A lower bound on the ²D energy of V¹⁸⁺ from three moments of the distance between electrons

In V¹⁸⁺, N = 5 electrons move around a fixed nucleus of charge Z = 23. In atomic units their nonrelativistic Hamiltonian is H = Σ h_i + Σ 1/r_ij, with h = −½∇² − Z/r and the second sum over the 10 pairs. We bound E, the lowest energy with total spin S = 1/2, orbital angular momentum L = 2 and even parity, in the continuum and not just in a basis set. H conserves those and the z components of S and L, so we fix them all. States and levels of H always mean those of this sector. Working is shown rounded, but the final bounds have been verified in interval arithmetic from the exact integrals. Bounds on E are rounded outwards, and the windows between them come from the printed numbers. Some other working uses unrounded values, so its last digits may not match, and a number printed as zero may only be small.

Shells and pairs
The levels of h are −Z²/2n², which is −264.5 for the K shell (1s) and −66.125 for the L shell (2s and 2p). Call everything orthogonal to them external, or X. There h ≥ −Z²/18 = −29.4. The lowest occupation of the shells is K²L³, with a one-electron energy of −(11/8)Z² = −727.375. Its only ²D term comes from the configuration 1s² 2s 2p².

The mean of any function of r₁₂ in a pair state is a combination of the direct and exchange radial integrals F^k and G^k of its k-th Legendre component. For Z = 1 these are:
integral | r₁₂ | 1/r₁₂ | 1/r₁₂²
F⁰(1s,1s) | 35/16 | 5/8 | 2/3
F⁰(1s,2s) | 1007/162 | 17/81 | 0.09007
G⁰(1s,2s) | −896/19683 | 16/729 | 512/10935
F⁰(1s,2p) | 2549/486 | 59/243 | 0.08833
G¹(1s,2p) | −896/2187 | 112/2187 | 256/3645
F⁰(2s,2s) | 2167/256 | 77/512 | 4/105
F⁰(2s,2p) | 2001/256 | 83/512 | 17/420
G¹(2s,2p) | −837/256 | 45/512 | 3/56
F⁰(2p,2p) | 1815/256 | 93/512 | 11/210
F²(2p,2p) | −165/256 | 45/512 | 2/21

They scale as 1/Z, Z and Z². Here are the pair states at Z = 23, with the mean number of pairs that the ²D term has in each.
pair | number | integrals | ⟨r₁₂⟩ | ⟨1/r₁₂⟩ | ⟨1/r₁₂²⟩
1s² ¹S | 1 | F⁰ | 0.09511 | 14.38 | 352.7
1s2s ¹S | 1/2 | F⁰ + G⁰ | 0.2683 | 5.332 | 72.41
1s2s ³S | 3/2 | F⁰ − G⁰ | 0.2722 | 4.322 | 22.88
1s2p ¹P° | 1 | F⁰ + (1/3)G¹ | 0.2221 | 5.977 | 59.11
1s2p ³P° | 3 | F⁰ − (1/3)G¹ | 0.2340 | 5.192 | 34.34
2s² ¹S | 0 | F⁰ | 0.3680 | 3.459 | 20.15
2s2p ¹P° | 1/2 | F⁰ + (1/3)G¹ | 0.2925 | 4.402 | 30.86
2s2p ³P° | 3/2 | F⁰ − (1/3)G¹ | 0.3872 | 3.055 | 11.97
2p² ¹S | 0 | F⁰ + (2/5)F² | 0.2970 | 4.986 | 47.86
2p² ³P | 0 | F⁰ − (1/5)F² | 0.3139 | 3.773 | 17.63
2p² ¹D | 1 | F⁰ + (1/25)F² | 0.3071 | 4.259 | 29.72
The pairs 2s² ¹S and 2p² ¹S have the same symmetry. The element between them, −G¹(2s,2p)/√3, is 0.08207 for r₁₂ and −1.167 for 1/r₁₂.

The upper bound
Summed over the pairs, the repulsion is 14.38 + (1/2)·5.332 + (3/2)·4.322 + 5.977 + 3·5.192 + (1/2)·4.402 + (3/2)·3.055 + 4.259 = 56.1, so the hydrogenic state has the energy −671.3. With Z − q in place of Z in its orbitals, it has −(11/8)(Z² − q²) + 2.440(Z − q). That is least at q = 0.887, and gives E ≤ −672.3. Hydrogenic orbitals with the separate charges 22.6 for 1s, 21.6 for 2s and 20.7 for 2p, made orthogonal in order of n, give E ≤ −673.1.

A first lower bound
Bazley's inequality says that 1/r₁₂ ≥ Π(Π r₁₂ Π)⁻¹Π for any projector Π on pair states. For each pair we may choose Π according to where the other electrons are, since that commutes with everything that acts on the pair. Take Π to project on the KK, KL or LL pair states, whichever makes the number of K electrons 2. The resulting Hamiltonian conserves the occupation of the shells. With two K electrons, each pair within the K and L shells keeps a repulsion of 1/⟨r₁₂⟩. The exception is 2s² ¹S with 2p² ¹S, whose 2 × 2 matrix has to be inverted. That gives them 2.896 and 3.588, with −0.8000 between them. All other pairs keep nothing.

In K²L³ the repulsion kept is 10.51 + (1/2)·3.727 + (3/2)·3.673 + 4.502 + 3·4.274 + (1/2)·3.419 + (3/2)·2.582 + 3.256 = 44.1, which gives an energy of −683.3. In K²L²X, the K and L electrons must have spin 0 or 1. Of such terms, 1s² 2s² with 1s² 2p² ¹S keeps the least repulsion, 10.51 + 3.727 + 3·3.673 + 2.896 = 28.2 in 1s² 2s², likewise 31.4 in 1s² 2p², and −0.8 between them. The lower eigenvalue of that matrix is 28.0. In the same way, each other occupation that occurs in the sector has a floor under its energy.
occupation | one-electron energy ≥ | lowest term | repulsion kept | floor
K²L²X | −690.6 | 1s² 2s² with 1s² 2p² ¹S | 28.0 | −662.7
K²LX² | −653.9 | 1s² 2s ²S | 17.9 | −636.0
KL⁴ | −529.0 | – | 0 | −529.0
KL³X | −492.3 | – | 0 | −492.3
KL²X² | −455.5 | – | 0 | −455.5
L⁵ | −330.6 | – | 0 | −330.6
L⁴X | −293.9 | – | 0 | −293.9
L³X² | −257.2 | – | 0 | −257.2
Of the remaining occupations that symmetry doesn't rule out, K²X³ has the lowest floor, −606.7.
Every floor is higher, so E ≥ −683.4.

Spending the spare energy
The other occupations have energy to spare, and we can trade it for more repulsion in the lowest one. Write V = 1/r₁₂, W = Π(Π r₁₂ Π)⁻¹Π and Q = 1 − Π. Bazley's inequality loses Δ = ΠVΠ − W. For any operator Y, expanding (1 − r₁₂Y)†V(1 − r₁₂Y) ≥ 0 gives V ≥ Y + Y† − Y†r₁₂Y. With Y = (1 − τ)W + τVΠ, that is V ≥ ΠVΠ − (1 − τ)²Δ + τ(QVΠ + ΠVQ). The last term takes the pair out of Π, and we remove it by completing a square with any κ > 0:
V ≥ ΠVΠ − (1 − τ)²Δ − τ²σ²/κ − κQ, where σ² = ΠV²Π − (ΠVΠ)².
The best τ is Δκ/(Δκ + σ²), which recovers τΔ. In return, a pair that is outside Π now attracts with strength κ. We use this only where the other electrons' shells are those of K²L³ less a pair in Π, with its own κ and τ for KK, KL and LL pairs, and keep Bazley's inequality elsewhere.

For example, 1s2p ³P° has Δ = 5.192 − 1/0.2340 = 0.918 and σ² = 34.34 − 5.192² = 7.39. For small κ a class of pairs recovers about κΔ²/σ². Summed over the pairs:
pairs | Δ | σ² | Δ²/σ²
KK | 3.86 | 146 | 0.10
KL | 6.00 | 73.8 | 0.49
LL | 2.20 | 21.3 | 0.23

Each other occupation pays for every pair whose removal leaves the same shells as removing a pair from K²L³. Its spare energy, the height of its floor above −683.3, has to cover both that payment and the gain in the bound.
occupation | spare energy | payment
K²L²X | 20.7 | 2κ_KL + 2κ_LL
K²LX² | 47.3 | κ_LL
KL⁴ | 154.3 | 4κ_KK + 6κ_KL
KL³X | 191.1 | κ_KK + 3κ_KL
KL²X² | 227.8 | κ_KL
L⁵ | 352.7 | 10κ_KK
L⁴X | 389.4 | 4κ_KK
L³X² | 426.2 | κ_KK

The occupation with the least to spare for each payment is K²L²X. A unit of its spare energy buys at first 0.49/2 = 0.24 from KL pairs or 0.23/2 = 0.11 from LL pairs. It pays nothing for KK pairs, so only the other occupations limit κ_KK. We optimize the prices in several forms, to two digits, and note which occupation has the least left over.
form | κ_KK | κ_KL | κ_LL | least left over | gain
all equal | 4.4 | 4.4 | 4.4 | K²L²X | 2.7
only KK pairs | 35 | 0 | 0 | L⁵ | 1.9
only KK and KL pairs | 25 | 8.3 | 0 | K²L²X | 4.0
only KK and LL pairs | 34 | 0 | 8.8 | K²L²X | 2.9
all free | 27 | 6.5 | 1.8 | K²L²X | 4.0

The proof
KK pairs: σ²/κ is 146/27 = 5.41, so take τ = 0.42 ≈ 3.86/(3.86 + 5.41). The loss is 0.58²·3.86 + 0.42²·5.41 = 2.25.
KL pairs: σ²/κ is 73.8/6.5 = 11.4, so take τ = 0.35 ≈ 6.00/(6.00 + 11.4). The loss is 0.65²·6.00 + 0.35²·11.4 = 3.93.
LL pairs: σ²/κ is 21.3/1.8 = 11.8, so take τ = 0.16 ≈ 2.20/(2.20 + 11.8). The loss is 0.84²·2.20 + 0.16²·11.8 = 1.86.
So K²L³ keeps a repulsion of 56.1 − 8.0 = 48.1, for an energy of −679.3. After paying, the lowest other floors are −662.7 − 2·6.5 − 2·1.8 = −679.3 for K²L²X, −529.0 − 4·27 − 6·6.5 = −676.0 for KL⁴ and −636.0 − 1.8 = −637.8 for K²LX².

Result
−679.3 ≤ E ≤ −673.1. The window of 6.2 is 11% of the hydrogenic state's repulsion, where Bazley's inequality alone left 10.3.